Ground state of 6 particles with the logarithmic repulsion −ln r in a 2D quartic trap

6 identical classical particles move in 2 dimensions, each with the energy U = ρ⁴/4 at distance ρ from the centre. Each of the 15 pairs adds v = −ln r, with r the straight-line distance. Enclose the lowest energy E₀ over all configurations.

Bounds are rounded outwards (lower ones down, upper ones up). Gaps come from the printed bounds.

The tangent in r² at r = 1.95 gives v ≥ −0.16783 − 0.1315r² (rounded outwards). As Σ_pairs r² ≤ 6 Σρ², each particle is left with U − 0.789ρ² ≥ −0.62253, and E₀ ≥ −6.26. A regular 6-gon at ρ = 1.26 has the distances 1.26, 2.182, 2.52. Unrounded, they give v = −0.231112, −0.780418, −0.924259, with U = 0.6301184, so E₀ ≤ −5.06124.

The best of 600 numerical descents (6 mirror lines), with its particles grouped by ρ, and with distances and energies from the unrounded positions:
particles | ρ | azimuths φ (°) | nearest r | ΣU | Σv within
6 | 1.257 | 0 60 120 180 240 300 | 1.257 | 3.750000 | −8.811369
The total, verified and rounded up, gives E₀ ≤ −5.06136.

Let K(x, x′) = Σ_m K_m(ρ, ρ′) cos m(φ − φ′). If each K_m is a positive semidefinite form in a few functions of ρ, then Σ_ij K, with i = j included, is a sum of squares. Subtracting it and sharing the one-body terms among the pairs gives E₀ ≥ 15 min [v − 2K(x, x′) + W(x) + W(x′)] with W = [U − K(x, x)]/5. With functions adapted to the trial configuration above, a semidefinite program picks K at sampled positions, and the minimum is then bounded rigorously on small cells, and far out by the growth of U. Its dual, the relaxed optimum, is a pair distribution that no configuration need have. The table gives its (uncertified) particle count and mean ρ. Gaps are relative to 6a|v′(a)| = 6.00, with a = 1.26 the median nearest distance.
functions for m = 0, 1, … | relaxed optimum | lower bound | gap | seconds
2 1 1 | 6 at 1.25 | −5.379 | 5.3% | 6.1
3 1 1 1 | 6 at 1.26 | −5.1251 | 1.1% | 6.5
4 2 2 2 1 1 | 6 at 1.26 | −5.06168 | 0.0053% | 7.7

A harmonic costs nothing on a thin ring where its own sum vanishes. On the trial's largest row, the unrounded angles give Σ_ij cos m(φ − φ′) = 0 for m = 1 to 5. Most of the best kernel's gap of 0.00032 is lost in passing from sampled positions to whole cells.

In all, −5.06168 ≤ E₀ ≤ −5.06136, a gap of 0.0053% against the tangent's 20%.